From D towards DQG, one inequality at a time: methylphosphaethyne (CH₃CP) with C1–C2 at 2.9 Å, (6e, 6o)

The model geometry is C3v, with these bond lengths in Å: C1–P 1.55; C1–C2 1.46; C2–H1, C2–H2, C2–H3 1.10. Angles: P–C1–C2 180°, H1–C2–C1 111°. From there C1–C2 is set to 2.9 Å, the pieces moving rigidly. H is the Coulomb Hamiltonian of 6 electrons in the 6 natural orbitals of a ¹A′ CASSCF/def2-SVP solution, with 12 inner orbitals (10 a′, 2 a″) kept full. This finite model is defined by its integrals in double precision, and its lower bounds say nothing about the continuum.

Orbitals (Cs labels; main atomic weights):
1 (a′), 2 (a″): π(C1–P); P 3p 50%, C1 2p 49%
3 (a′): σ(C1–C2); C2 2p 39%, C1 2p 37%
4 (a′): σ*(C1–C2); C2 2p 47%, C1 2p 28%
5 (a′), 6 (a″): π*(C1–P); C1 2p 51%, P 3p 49%

The determinant Φ with occupations |222000⟩ lies at −417.7484 hartree. E is H's lowest singlet eigenvalue, in millihartree (mEh) from there, and −E will be called the correlation energy. Starting from the D lower bound, how much does each short violated inequality of type Q or G buy?

Energy bounds are rounded outwards (lower ones down, upper ones up). The gaps and percentages that follow come from the printed numbers.

⟨H⟩ is linear in the one- and two-electron density matrices (the moments), so its minimum under conditions that every state obeys is a lower bound, here certified in interval arithmetic. The minimizing moments are called the optimum. With annihilators a, occupations n = a†a and their total N, ⟨B†B⟩ ≥ 0 for any linear combination B of monomials aa (D), a†a† (Q) or a†a (G). The moments are spin-invariant, and obey the sum rules ⟨X(N − 6)⟩ = ⟨XS_z⟩ = 0 for X = 1 or a†a.

Full CI (95 ¹A′ functions) gives a state Ψ with the leading weights |222000⟩ 0.699, |220200⟩ 0.177, |112011⟩ 0.021, |022020⟩ 0.021, |202002⟩ 0.021, |121110⟩ 0.018 and occupations 1.890, 1.890, 1.569, 0.431, 0.110, 0.110. Ψ proves E ≤ −179.53 and is numerically exact, so a lower bound's gap to that is its own slack. D gives E ≥ −1067.8, a gap of 495% of the correlation energy, and DQG gives E ≥ −191.80 (6.8%, in 0.07 s). Each step below finds a few monomials that expose a violation in the last optimum, imposes the condition on all their combinations (a small block of its matrix), and minimizes again. Progress is given as a share of the way from D to DQG. Moments are uncertified, and those of the D optimum include the occupations 1.053, 1.172, 2.230, 0.770, 0.366, 0.408.

Step 1. The optimum violates Q on orbital 3 [σ(C1–C2)]. For B = a†₃↑a†₃↓, B†B = (1−n₃↑)(1−n₃↓) = 1 − n₃↑ − n₃↓ + n₃↑n₃↓ has the mean 0.197 in Ψ, but −1.230 in that optimum. Then E ≥ −944.5, up by 123.3, and 14% of the way.

Step 2. The optimum violates Q on orbital 4 [σ*(C1–C2)]. For B = a†₄↑a†₄↓, B†B = (1−n₄↑)(1−n₄↓) = 1 − n₄↑ − n₄↓ + n₄↑n₄↓ has the mean 0.766 in Ψ, but −0.992 in that optimum. Then E ≥ −897.6, up by 46.9, and 19% of the way.

Step 3. The optimum violates Q on orbitals 3 [σ(C1–C2)] and 4 [σ*(C1–C2)]. For B = a†₃↑a†₄↑, B†B = (1−n₃↑)(1−n₄↑) = 1 − n₃↑ − n₄↑ + n₃↑n₄↑ has the mean 0.012 in Ψ, but −0.500 in that optimum. Then E ≥ −857.7, up by 39.9, and 24% of the way.

Step 4. The optimum violates Q on orbitals 3 [σ(C1–C2)] and 4 [σ*(C1–C2)]. Take B₁ = a†₃↑a†₃↓ and B₂ = a†₃↑a†₄↓.
rounded mean of | Ψ | after step 3
B₁†B₁ = (1−n₃↑)(1−n₃↓) = 1 − n₃↑ − n₃↓ + n₃↑n₃↓ | 0.197 | 0.000
B₂†B₂ = (1−n₃↑)(1−n₄↓) = 1 − n₃↑ − n₄↓ + n₃↑n₄↓ | 0.007 | 0.000
B₁†B₂ = −(1 − n₃↑)a†₄↓a₃↓ | 0.001 | 0.500
In the last column B₁ has a mean square of about zero, which by Cauchy–Schwarz leaves no room for such a cross term. For B = B₁ − B₂, ⟨B†B⟩ = 0.000 + 0.000 − 2×0.500 = −1.000, against 0.202 in Ψ. Then E ≥ −753.7, up by 104.0, and 36% of the way.

Step 5. The optimum violates G on orbitals 1, 2 [π(C1–P)]. Take B₁ = a†₁↑a₂↓ and B₂ = a†₂↑a₁↓.
rounded mean of | Ψ | after step 4
B₁†B₁ = (1−n₁↑)n₂↓ = n₂↓ − n₁↑n₂↓ | 0.039 | −0.157
B₂†B₂ = n₁↓(1−n₂↑) = n₁↓ − n₁↓n₂↑ | 0.039 | −0.168
B₁†B₂ = a†₂↓a₁↑a†₂↑a₁↓ = −a†₂↑a†₂↓a₁↓a₁↑ | −0.007 | 0.477
The last column's −0.168 for B₂ is already impossible, and the cross term makes it worse. For B = B₁ − B₂, ⟨B†B⟩ = −0.157 − 0.168 − 2×0.477 = −1.279, against 0.092 in Ψ. Then E ≥ −746.8, up by 6.9, and 37% of the way.

Step 6. The optimum violates G on orbitals 1, 2 [π(C1–P)] and 3 [σ(C1–C2)]. Take B₁ = a†₁↑a₂↓ and B₂ = a†₃↑a₂↓.
rounded mean of | Ψ | after step 5
B₁†B₁ = (1−n₁↑)n₂↓ = n₂↓ − n₁↑n₂↓ | 0.039 | 0.059
B₂†B₂ = n₂↓(1−n₃↑) = n₂↓ − n₂↓n₃↑ | 0.196 | −0.132
B₁†B₂ = −n₂↓a†₃↑a₁↑ | 0.000 | 0.444
The last column's −0.132 for B₂ is already impossible, and the cross term makes it worse. For B = B₁ − B₂, ⟨B†B⟩ = 0.059 − 0.132 − 2×0.444 = −0.961, against 0.235 in Ψ. Then E ≥ −746.8, with no visible gain.

Step 7. The optimum violates G on orbitals 1, 2 [π(C1–P)] and 3 [σ(C1–C2)]. Take B₁ = a†₂↑a₁↑ and B₂ = a†₃↓a₂↓.
rounded mean of | Ψ | after step 6
B₁†B₁ = n₁↑(1−n₂↑) = n₁↑ − n₁↑n₂↑ | 0.048 | 0.020
B₂†B₂ = n₂↓(1−n₃↓) = n₂↓ − n₂↓n₃↓ | 0.205 | −0.010
B₁†B₂ = a†₁↑a₂↑a†₃↓a₂↓ = a†₁↑a†₃↓a₂↓a₂↑ | 0.000 | −0.460
The last column's −0.010 for B₂ is already impossible, and the cross term makes it worse. For B = B₁ + B₂, ⟨B†B⟩ = 0.020 − 0.010 − 2×0.460 = −0.910, against 0.253 in Ψ. Then E ≥ −746.8, with no visible gain.

Step 8. The optimum violates G on orbitals 2 [π(C1–P)] and 3 [σ(C1–C2)]. Take B₁ = a†₂↑a₃↑ and B₂ = a†₃↓a₂↓.
rounded mean of | Ψ | after step 7
B₁†B₁ = (1−n₂↑)n₃↑ = n₃↑ − n₂↑n₃↑ | 0.044 | 0.031
B₂†B₂ = n₂↓(1−n₃↓) = n₂↓ − n₂↓n₃↓ | 0.205 | 0.000
B₁†B₂ = a†₃↑a₂↑a†₃↓a₂↓ = a†₃↑a†₃↓a₂↓a₂↑ | 0.004 | −0.484
In the last column B₂ has a mean square of about zero, which by Cauchy–Schwarz leaves no room for such a cross term. For B = B₁ + B₂, ⟨B†B⟩ = 0.031 + 0.000 − 2×0.484 = −0.937, against 0.257 in Ψ. Then E ≥ −746.7, up by 0.1, and 37% of the way.

Step 9. The optimum violates G on orbitals 1 [π(C1–P)] and 3 [σ(C1–C2)]. Take B₁ = a†₃↑a₁↓ and B₂ = a†₁↑a₃↓.
rounded mean of | Ψ | after step 8
B₁†B₁ = n₁↓(1−n₃↑) = n₁↓ − n₁↓n₃↑ | 0.196 | −0.132
B₂†B₂ = (1−n₁↑)n₃↓ = n₃↓ − n₁↑n₃↓ | 0.035 | −0.165
B₁†B₂ = a†₁↓a₃↑a†₁↑a₃↓ = −a†₁↑a†₁↓a₃↓a₃↑ | −0.004 | 0.476
The last column's −0.165 for B₂ is already impossible, and the cross term makes it worse. For B = B₁ − B₂, ⟨B†B⟩ = −0.132 − 0.165 − 2×0.476 = −1.249, against 0.239 in Ψ. Then E ≥ −745.4, up by 1.3, and 37% of the way.

Step 10. The optimum violates Q on orbitals 1, 2 [π(C1–P)]. Take B₁ = a†₁↑a†₂↓ and B₂ = a†₁↓a†₂↑.
rounded mean of | Ψ | after step 9
B₁†B₁ = (1−n₁↑)(1−n₂↓) = 1 − n₁↑ − n₂↓ + n₁↑n₂↓ | 0.016 | −0.124
B₂†B₂ = (1−n₁↓)(1−n₂↑) = 1 − n₁↓ − n₂↑ + n₁↓n₂↑ | 0.016 | −0.124
B₁†B₂ = a₂↓a₁↑a†₁↓a†₂↑ = a†₁↓a†₂↑a₂↓a₁↑ | −0.009 | 0.355
The last column's −0.124 for B₁ is already impossible, and the cross term makes it worse. For B = B₁ − B₂, ⟨B†B⟩ = −0.124 − 0.124 − 2×0.355 = −0.958, against 0.050 in Ψ. Then E ≥ −745.4, with no visible gain.

Some later steps, taken in the same way:
step | type | the block's lowest eigenvalue | E ≥ | of the way | gap over −E
15 | G | −0.22 | −743.8 | 37% | 314%
20 | G | −0.11 | −736.2 | 38% | 310%
30 | G | −0.14 | −637.7 | 49% | 255%
40 | G | −0.14 | −597.8 | 54% | 233%

At step 10, withdrawing the block of step 1, 2, 3, 4, 5, 6, 7, 8, 9 or 10 would cost under 0.1, under 0.1, 0.2, 107.2, 7.3, 1.0, under 0.1, 0.5, 1.3 or under 0.1 mEh. After step 40, the whole matrices still have an eigenvalue of −0.38 in Q and −1.4 in G.